Handy–Bessis bounds for a superconducting island with Josephson energy −30 cos φ − 2 cos 2φ − 2 cos 3φ

A superconducting island has H = 4n² + V in units of its charging energy e²/2C, with V = −30 cos φ − 2 cos 2φ − 2 cos 3φ. The phase φ has period 2π, and n = −i d/dφ counts Cooper pairs, with no cut-off. V has a local minimum of −34.0 at φ = 0; a local maximum of 30.0 at φ = π. Bound the lowest level, E₀.

Bounds, including derived ones, are rounded outwards (lower ones down, upper ones up). Widths come from the printed numbers.

The lowest state has no node, so cₜ = ∫ψ cos tφ dφ are the moments of a positive measure. For a test function h, (H − E)h = R with
  R = −4h″ + (−30 cos φ − 2 cos 2φ − 2 cos 3φ − E)h.
At E = E₀, ∫Rψ dφ = 0. Taking h = cos tφ gives
  −cₜ₊₃ − cₜ₊₂ − 15cₜ₊₁ + [4t² − E]cₜ − 15cₜ₋₁ − cₜ₋₂ − cₜ₋₃ = 0
With c₀ = 1, in terms of E, c₁ and c₂,
  c₃ = −0.5E − 15c₁ − c₂
  c₄ = −15 + 0.5E + 18c₁ − Ec₁ − 15c₂
  c₅ = 14 + 7E + 191c₁ + Ec₁ + 46c₂ − Ec₂
  c₆ = 210 − 32.5E + 0.5E² − 1002c₁ + 29Ec₁ + 128c₂ + 2Ec₂
  c₇ = −1380 − 18E − E² − 487c₁ − 126Ec₁ + E²c₁ − 1764c₂ + 28Ec₂

Their Toeplitz matrix must be positive. Where that fails, some h has R > 0, which the integral above forbids at E₀. At E = −26.4,
  h = 5.8 + 2 cos 2φ + cos 3φ
  h″ = −8 cos 2φ − 9 cos 3φ
  R = 150.12 − 207 cos φ + 58.2 cos 2φ + 20.8 cos 3φ − 17 cos 4φ − 3 cos 5φ − cos 6φ
R is positive, with minimum 1.1 at φ = 0. As h > 0 too, the local energy E + R/h exceeds E, and E₀ > −26.4 (Barta).
At E = −24.55,
  h = 38.4 + 52 cos φ + 28 cos 2φ + 10 cos 3φ + 2 cos 4φ + cos 5φ
  h″ = −52 cos φ − 112 cos 2φ − 90 cos 3φ − 32 cos 4φ − 25 cos 5φ
  R = 124.72 − 179.4 cos φ + 73.6 cos 2φ + 25.7 cos 3φ − 67.9 cos 4φ + 56.55 cos 5φ − 27 cos 6φ − 3 cos 7φ − cos 8φ
R is positive, with minimum 1.5 at φ ≈ ±0.896. Also h > 0, so E₀ > −24.55.
At E = −22,
  h = 0.5 − 5 cos φ − cos 3φ
  h″ = 5 cos φ + 9 cos 3φ
  R = 87 − 139 cos φ + 94 cos 2φ − 54 cos 3φ + 20 cos 4φ + cos 5φ + cos 6φ
R is positive, with minimum 1.7 at φ ≈ ±0.544. Here h changes sign at φ ≈ ±1.34. Kept only where h < 0, so that hR < 0, the test function is a trial state of energy below E, so E₀ < −22.
At E = −24.24,
  h = −15.5 − 48 cos φ − 11 cos 2φ − 10 cos 3φ − cos 5φ
  h″ = 48 cos φ + 44 cos 2φ + 90 cos 3φ + 25 cos 5φ
  R = 365.28 − 656.52 cos φ + 507.36 cos 2φ − 357.4 cos 3φ + 224 cos 4φ − 103.24 cos 5φ + 25 cos 6φ + cos 7φ + cos 8φ
R is positive, with minimum 0.59 at φ ≈ ±0.415. Here h changes sign at φ ≈ ±1.81, so E₀ < −24.24.
The table has the best bounds found as more moments are used, each with an exactly checked h. Diagonalization guides the search for E. The interval's width is relative to the first excitation energy, E₁ − E₀ ≈ 17.2.

moments up to | largest parity block | E₀ | width | seconds
harmonic 4 | 3 | [−32.2, 2.1] | 2.0 | 0.04
harmonic 6 | 4 | [−25.9, −22.8] | 0.18 | 0.04
harmonic 8 | 5 | [−24.50, −24.28] | 0.013 | 0.05
harmonic 10 | 6 | [−24.3933, −24.3839] | 5.5×10⁻⁴ | 0.06
harmonic 12 | 7 | [−24.38856, −24.38827] | 1.7×10⁻⁵ | 0.06
harmonic 14 | 8 | [−24.3884131, −24.3884069] | 3.6×10⁻⁷ | 0.08
harmonic 16 | 9 | [−24.3884101, −24.3884099] | 1.2×10⁻⁸ | 0.1

E₀ is concave in the coefficient of cos φ in V, with slope ⟨cos φ⟩. The same method gives E₀ ≥ −27.068134 at −33 and E₀ ≥ −21.721925 at −27. The chords to E₀ ≤ −24.3884099 at −30 put ⟨cos φ⟩ in [0.8888, 0.8933], and diagonalization gives 0.8911.

Let E* be the lowest level for V = −30 cos φ − 2 cos 2φ − cos 3φ. With test functions h,
  R = −4h″ + (−30 cos φ − 2 cos 2φ − cos 3φ − E)h
  −0.5cₜ₊₃ − cₜ₊₂ − 15cₜ₊₁ + [4t² − E]cₜ − 15cₜ₋₁ − cₜ₋₂ − 0.5cₜ₋₃ = 0
  c₃ = −E − 30c₁ − 2c₂
  c₄ = −30 + 2E + 66c₁ − 2Ec₁ − 27c₂
  c₅ = 58 + 26E + 737c₁ + 4Ec₁ + 146c₂ − 2Ec₂
At E = −24.12,
  h = 49.8 + 68 cos φ + 35 cos 2φ + 12 cos 3φ + 2 cos 4φ + cos 5φ
  h″ = −68 cos φ − 140 cos 2φ − 108 cos 3φ − 32 cos 4φ − 25 cos 5φ
  R = 140.176 − 205.34 cos φ + 68.1 cos 2φ + 47.64 cos 3φ − 87.76 cos 4φ + 64.62 cos 5φ − 23 cos 6φ − 2 cos 7φ − 0.5 cos 8φ
R is positive, with minimum 1.2 at φ ≈ ±0.823. Also h > 0, so E* > −24.12.
At E = −23.95,
  h = −43.4 − 77 cos φ − 32 cos 2φ − 13 cos 3φ − 2 cos 4φ − cos 5φ
  h″ = 77 cos φ + 128 cos 2φ + 117 cos 3φ + 32 cos 4φ + 25 cos 5φ
  R = 154.07 − 263.15 cos φ + 199.4 cos 2φ − 147.95 cos 3φ + 104.6 cos 4φ − 64.95 cos 5φ + 23.5 cos 6φ + 2 cos 7φ + 0.5 cos 8φ
R is positive, with minimum 1.2 at φ ≈ ±0.374. Here h changes sign at φ ≈ ±2.12, so E* < −23.95.
Moments up to harmonic 16 put E* in [−24.0317417, −24.0317416], and E* − E₀ in [0.3566682, 0.3566685].